Choosing moments to bound the energy of an eight-site piece of the triangular lattice in the extended Hubbard model

The sites, with one orbital each, lie on a triangular grid:

 1   2       3
   4   5   6   7
             8

The 11 nearest-neighbour bonds are 1–2, 4–5–6–7–8, 1–4, 2–4, 2–5, 3–6, 3–7 and 6–8. The Hamiltonian is H = −t Σ hᵢⱼ + U Σ nᵢ↑nᵢ↓ + V Σ (nᵢ − 1)(nⱼ − 1), where hᵢⱼ = Σσ (c†ᵢσ cⱼσ + h.c.) hops along a bond. Here t = −1, U = 8 and V = 2 on the bonds, so energies are in units of |t|.

E₀ is the lowest energy of this finite lattice model with six electrons. Which of 11 families of constraints raise a lower bound on it most?

Bounds are rounded outwards (lower ones down, upper ones up). Unless stated otherwise, gaps and percentages come from the printed numbers.

The one-electron levels are −2, −1.446, −1 (twice), 0, 0.203, 2.370 and 2.872, so six free electrons leave an open shell, with two in the two orbitals at −1, at a total of −8.89. With the interaction, the best determinant found, with Sᶻ = 2, gives E₀ ≤ −5.366, and a Lanczos vector of spin 1 over 3136 determinants gives E₀ ≤ −6.069. Their difference, 0.703, serves as the correlation energy.

A ground state makes the matrix ⟨A†B⟩ positive semidefinite for A, B in any list of operators, and has ⟨A†(Σnᵢ − 6)⟩ = 0, so the least ⟨H⟩ under these conditions is a lower bound. The first list has 1, cᵢσ, nᵢ, nᵢ↑nᵢ↓, cᵢ↑cᵢ↓, the spins Sᵢ and their adjoints. Averaging over spin rotations and the four permutations of the sites that preserve H leaves 129 unknown moments, and the bound is −10.065. No state has the optimal moments found. They make site 6 empty, single and double with probabilities p₀ = 0.161, p₁ = 0.839 and p₂ = 0.000, for which Cauchy–Schwarz limits √(⟨h₃₆⟩² + ⟨h₅₆⟩² + ⟨h₆₇⟩² + ⟨h₆₈⟩²) to √(8p₁)(√p₀ + √p₂) = 1.04, yet they have √(0.800² + 1.121² + 0.291² + 0.800²) = 1.62.

At site 2 the equations of motion are
  [c₂↑, H] = c₁↑ + c₄↑ + c₅↑ + 8n₂↓c₂↑ + φc₂↑,
  [n₂↓c₂↑, H] = 8n₂↓c₂↑ + φn₂↓c₂↑ + (n₂↓c₁↑ − S⁻₂c₁↓ + c†₁↓c₂↑c₂↓) + (n₂↓c₄↑ − S⁻₂c₄↓ + c†₄↓c₂↑c₂↓) + (n₂↓c₅↑ − S⁻₂c₅↓ + c†₅↓c₂↑c₂↓),
where φ = 2(n₁ − 1) + 2(n₄ − 1) + 2(n₅ − 1) is the potential of the other sites.
They suggest some of these 11 candidates, each taken together with adjoints, spin-rotated images and i ↔ j:
- Hubbard operators: nᵢ↓cᵢ↑ on the 8 sites
- bond hops: c†ᵢσ cⱼσ′ on the 11 bonds
- bond pairs: cᵢσ cⱼσ′ on the 11 bonds
- spin-dressed electrons: Sᶻᵢcⱼ↑ + S⁻ᵢcⱼ↓ on the 11 bonds
- charge-dressed electrons: nᵢcⱼ↑ on the 11 bonds
- spin-dressed Hubbard operators: Sᶻᵢ(nⱼ↓ − ½)cⱼ↑ + S⁻ᵢ(nⱼ↑ − ½)cⱼ↓ on the 11 bonds
- distant charge dressings: nᵢcₖ↑ on the 7 pairs i, k two bonds apart
- distant pairs: cᵢσ cₖσ′ on the 7 pairs i, k two bonds apart
- two-site density matrices: ρ ⪰ 0 on the 11 bonds
- three-site density matrices: ρ ⪰ 0 on the 13 connected triples
- stationarity conditions: ⟨[H, A†B]⟩ = 0, true of any eigenstate, for A and B of the form cᵢ↑ or nᵢ↓cᵢ↑

Each round tries every candidate left. The table gives the share of the remaining gap that it closes, and the best is kept. A row ends when its family is kept. We stop after six rounds. Figures for sets whose bounds aren't printed use unrounded values.

candidate | round 1 | round 2 | round 3 | round 4 | round 5 | round 6
Hubbard operators | 33% | 35% | 10% | 27%
bond hops | 66% | 53%
bond pairs | 26% | 24% | 13% | 4% | 0.4% | 0.1%
spin-dressed electrons | 0% | 36% | 17%
charge-dressed electrons | 22% | 25% | 0.1% | 15% | 34%
spin-dressed Hubbard operators | 0% | 20% | 7% | 18% | 23% | 29%
distant charge dressings | 18% | 4% | 0% | 10% | 21% | 18%
distant pairs | 0.1% | 1% | 0.3% | 0.2% | 0.1% | <0.1%
two-site density matrices | 34% | 0% | 0% | 0% | 0% | 0%
three-site density matrices | 70%
stationarity conditions | 0% | 8% | 5% | 4% | 3% | 4%

round | added | moments | largest block | seconds for the kept set | E₀ ≥ | gap/correlation energy
1 | three-site density matrices | 671 | 12 | 0.5 | −7.260 | 169%
2 | bond hops | 765 | 25 | 0.7 | −6.624 | 79%
3 | spin-dressed electrons | 842 | 25 | 0.7 | −6.532 | 66%
4 | Hubbard operators | 886 | 25 | 0.7 | −6.408 | 48%
5 | charge-dressed electrons | 1086 | 38 | 1.2 | −6.293 | 32%
6 | spin-dressed Hubbard operators | 1384 | 51 | 2.1 | −6.229 | 23%

The spin-dressed electrons work together with the three-site density matrices: they raise the bound by under 0.001 in round 1, but by 0.429 in round 2. Once the three-site density matrices are in, the gain from bond hops falls from 2.655 to 0.636. Leaving one family out of the final set multiplies its gap by 2.0 (three-site density matrices), 1.02 (bond hops), 1.81 (spin-dressed electrons), 2.0 (Hubbard operators), 1.64 (charge-dressed electrons) and 1.40 (spin-dressed Hubbard operators).

Here are some uncertified moments of the optima found, beside the symmetry-averaged trial state's.

moment | round 1 | round 2 | round 6 | trial state
⟨n₁⟩ | 0.664 | 0.674 | 0.693 | 0.684
⟨n₂⟩ | 0.775 | 0.786 | 0.765 | 0.759
⟨n₃⟩ | 0.671 | 0.687 | 0.693 | 0.692
⟨n₅⟩ | 0.766 | 0.748 | 0.759 | 0.781
⟨n₆⟩ | 0.885 | 0.860 | 0.859 | 0.859
⟨n₁↑n₁↓⟩ | 0.009 | 0.007 | 0.007 | 0.005
⟨n₂↑n₂↓⟩ | 0.024 | 0.021 | 0.024 | 0.023
⟨n₃↑n₃↓⟩ | 0.011 | 0.008 | 0.009 | 0.008
⟨n₅↑n₅↓⟩ | 0.041 | 0.022 | 0.025 | 0.025
⟨n₆↑n₆↓⟩ | 0.104 | 0.075 | 0.075 | 0.066
⟨h₁₂⟩ | −0.732 | −0.715 | −0.692 | −0.695
⟨h₂₄⟩ | −0.447 | −0.424 | −0.468 | −0.483
⟨h₂₅⟩ | −0.778 | −0.690 | −0.633 | −0.607
⟨h₃₆⟩ | −0.846 | −0.767 | −0.707 | −0.674
⟨h₃₇⟩ | −0.757 | −0.763 | −0.766 | −0.803
⟨S₁·S₂⟩ | −0.071 | −0.071 | −0.054 | −0.019
⟨S₂·S₄⟩ | 0.117 | 0.098 | 0.106 | 0.109
⟨S₂·S₅⟩ | −0.121 | −0.118 | −0.087 | −0.091
⟨S₃·S₆⟩ | −0.095 | −0.107 | −0.105 | −0.095

The mean occupations per one-electron orbital, each rounded on its own, are:

level | round 1 | round 2 | round 6 | trial state
−2.000 | 1.942 | 1.842 | 1.688 | 1.652
−1.446 | 1.865 | 1.559 | 1.593 | 1.591
−1.000 | 0.854 | 0.957 | 0.995 | 0.999
0.000 | 0.347 | 0.371 | 0.317 | 0.281
0.203 | 0.123 | 0.222 | 0.288 | 0.347
2.370 | 0.014 | 0.048 | 0.066 | 0.065
2.872 | 0.0002 | 0.046 | 0.059 | 0.066

With the multipliers checked in interval arithmetic, the families kept give −6.229 ≤ E₀ ≤ −6.069. For other values of V, here is the bracket with the first list and Hubbard operators, and the share of it that one more family closes.

V | 0 | 1 | 4 | 8
E₀ ≤ | −5.837 | −5.901 | −8.299 | −26.097
E₀ ≥ | −7.184 | −7.899 | −12.251 | −29.265
bond hops | 24% | 45% | 70% | 85%
bond pairs | 0.2% | 3% | 15% | 79%
spin-dressed electrons | 73% | 44% | 9% | 24%
charge-dressed electrons | 41% | 59% | 74% | 95%
spin-dressed Hubbard operators | 43% | 23% | 3% | 3%
distant charge dressings | 3% | 25% | 55% | 68%
distant pairs | 0% | 0% | 0% | 0.2%
two-site density matrices | 34% | 47% | 38% | 62%
three-site density matrices | 64% | 72% | 75% | 96%
stationarity conditions | 2% | 0% | 0% | 0%